Ising model on the square bilayer: how to share the energy among clusters

The infinite square bilayer consists of the integer points (x, y, z) with z = 0 or 1, with metric R² = x² + y² + z². Each site has a spin σ = ±1, and H = Σ J σᵢσⱼ − Σ h σᵢ, counting each pair once, with couplings labelled by symmetry class.

class | R² | example | pairs per site
1 | 1 | (0,0,0) to (1,0,0), Δz = 0 | 2
1′ | 1 | (0,0,0) to (0,0,1), Δz = ±1 | 1/2
2 | 2 | (0,0,0) to (1,0,1), Δz = ±1 | 2

Bound the ground-state energy per site, E₀, for (J₁, J₁′, J₂, h) = (2, 2, 1, 10), (5, 5, 1, 23) and (5, 4, 1, 9).

With spatial averages M = ⟨σ⟩ and C = ⟨σᵢσⱼ⟩, the energy per site is E = 2J₁C₁ + (1/2)J₁′C₁′ + 2J₂C₂ − hM. If a cluster's energy ε averages to E over its symmetry images, then E₀ ≥ min ε. Equal shares divide each coefficient by the number of such terms in the cluster. Optimized shares, from a linear program, move weight between terms that are congruent under the lattice's symmetries. Consistent marginals also allow differences of congruent products that are not in H, which average to zero too. Every bound is checked exactly on all states. The clusters need not be nested, and a site's letter also stands for its value.

sites | cluster | terms in M, C₁, C₁′, C₂ | states up to symmetry
6 | a (0,−1,0), b (−1,0,0), c (0,0,0), d (1,0,0), e (0,1,0), f (0,0,1) | 6, 4, 1, 4 | 24
8 | a (0,0,0), b (1,0,0), c (0,1,0), d (1,1,0), e (0,0,1), f (1,0,1), g (0,1,1), k (1,1,1) | 8, 8, 4, 8 | 34
10 | a (0,−1,0), b (−1,0,0), c (0,0,0), d (1,0,0), e (0,1,0), f (0,−1,1), g (−1,0,1), k (0,0,1), l (1,0,1), m (0,1,1) | 10, 8, 5, 8 | 123
12 | a (0,0,0), b (1,0,0), c (2,0,0), d (0,1,0), e (1,1,0), f (2,1,0), g (0,0,1), k (1,0,1), l (2,0,1), m (0,1,1), o (1,1,1), p (2,1,1) | 12, 14, 6, 14 | 592

The 8-site cluster can be checked by hand. The table below lists its states up to symmetry, with their sums of the terms in M, C₁, C₁′, C₂, and their energies.
For (2, 2, 1, 10), equal shares for (M, C₁, C₁′, C₂) are (−5/4, 1/2, 1/4, 1/4), which gives ε₁ ≥ −5.
For (5, 5, 1, 23), equal shares are (−23/8, 5/4, 5/8, 1/4), which gives ε₂ ≥ −23/2.
For (5, 4, 1, 9), equal shares are (−9/8, 5/4, 1/2, 1/4), which gives ε₃ ≥ −10.

abcdefgk | sums of its terms | 4ε₁ | 8ε₂ | 8ε₃
++++++++ | 8, 8, 4, 8 | −12 | −68 | 40
+++++++− | 6, 4, 2, 4 | −16 | −80 | 2
++++++−− | 4, 4, 0, 0 | −12 | −52 | 4
+++++−−+ | 4, 0, 0, 0 | −20 | −92 | −36
+++++−−− | 2, 4, −2, −4 | −8 | −24 | 6
++++−−−− | 0, 8, −4, −8 | 4 | 44 | 48
+++−+++− | 4, 0, 4, 0 | −16 | −72 | −20
+++−++−+ | 4, 0, 0, 4 | −16 | −84 | −28
+++−++−− | 2, 0, 2, 0 | −8 | −36 | −10
+++−+−−+ | 2, −4, −2, 4 | −16 | −88 | −58
+++−+−−− | 0, 0, 0, 0 | 0 | 0 | 0
+++−−+++ | 4, 0, 0, 0 | −20 | −92 | −36
+++−−++− | 2, −4, 2, −4 | −20 | −84 | −58
+++−−+−+ | 2, 0, −2, 0 | −12 | −56 | −26
+++−−+−− | 0, 0, 0, −4 | −4 | −8 | −8
+++−−−−+ | 0, 0, −4, 0 | −4 | −20 | −16
+++−−−−− | −2, 4, −2, −4 | 12 | 68 | 42
++−−++−− | 0, 0, 4, 0 | 4 | 20 | 16
++−−+−+− | 0, 0, 0, 0 | 0 | 0 | 0
++−−+−−+ | 0, −4, 0, 0 | −8 | −40 | −40
++−−+−−− | −2, 0, 2, 0 | 12 | 56 | 26
++−−−−++ | 0, 0, −4, 0 | −4 | −20 | −16
++−−−−+− | −2, 0, −2, 0 | 8 | 36 | 10
++−−−−−− | −4, 4, 0, 0 | 28 | 132 | 76
+−−++−−+ | 0, −8, 4, −8 | −20 | −76 | −80
+−−++−−− | −2, −4, 2, −4 | 0 | 8 | −22
+−−+−++− | 0, −8, −4, 8 | −12 | −84 | −80
+−−+−+−− | −2, −4, −2, 4 | 4 | 4 | −22
+−−+−−−− | −4, 0, 0, 0 | 20 | 92 | 36
+−−−+−−− | −4, 0, 4, 0 | 24 | 112 | 52
+−−−−+−− | −4, 0, 0, 4 | 24 | 100 | 44
+−−−−−−+ | −4, 0, 0, 0 | 20 | 92 | 36
+−−−−−−− | −6, 4, 2, 4 | 44 | 196 | 110
−−−−−−−− | −8, 8, 4, 8 | 68 | 300 | 184

For (2, 2, 1, 10), take σ = −1 only where x + y ≡ 0 mod 2 (4-site cell). Its moments (M, C₁, C₁′, C₂) are (0, −1, 1, −1), so E₀ ≤ −5. The table gives a lowest state of each cluster under equal shares, and its lower bounds. Gaps, in brackets, are relative to the ordering energy (a uniformly random configuration’s energy minus this one’s), 5. Consistent marginals gain nothing over optimized shares on these clusters. An entry “same” repeats the bound to its left.

sites | lowest state | equal | optimized
6 | ++−+++ | −29/3 (93%) | −17/3 (13%)
8 | +++++−−+ | −5 | same
10 | ++−++++−++ | −11 (120%) | −5
12 | ++++−+−+−+−+ | −39/7 (11%) | −5

So E₀ = −5. On 6 sites equal shares pick ++−+++, which, averaged over the cluster's symmetries, gives ⟨c⟩ = −1 but ⟨f⟩ = 1, although these are congruent.

For (5, 5, 1, 23), take σ = −1 only at (0,0,0), with periods (1,1,0), (1,−1,0) (4-site cell). Its moments are (1/2, 0, 0, 0), so E₀ ≤ −23/2. Gaps, in brackets, are relative to the ordering energy, 23/2. Consistent marginals gain nothing over optimized shares on these clusters.

sites | lowest state | equal | optimized
6 | ++−+++ | −155/6 (125%) | −25/2 (8.7%)
8 | +++++−−+ | −23/2 | same
10 | ++−++++−++ | −233/10 (103%) | −23/2
12 | ++++−++−++++ | −171/14 (6.2%) | −23/2

So E₀ = −23/2.

For (5, 4, 1, 9), take the structure found for (2, 2, 1, 10). Its moments are (0, −1, 1, −1), so E₀ ≤ −10. Gaps, in brackets, are relative to the ordering energy, 10. Consistent marginals gain nothing over optimized shares on these clusters.

sites | lowest state | equal | optimized
6 | ++−+++ | −16 (60%) | −10
8 | +−−++−−+ | −10 | same
10 | ++−++++−++ | −77/5 (54%) | −10
12 | +−+−+−+−+−+− | −10 | same

So E₀ = −10.

The linear programs for the two largest clusters took 0.06 s on 10 sites and 0.3 s on 12 sites.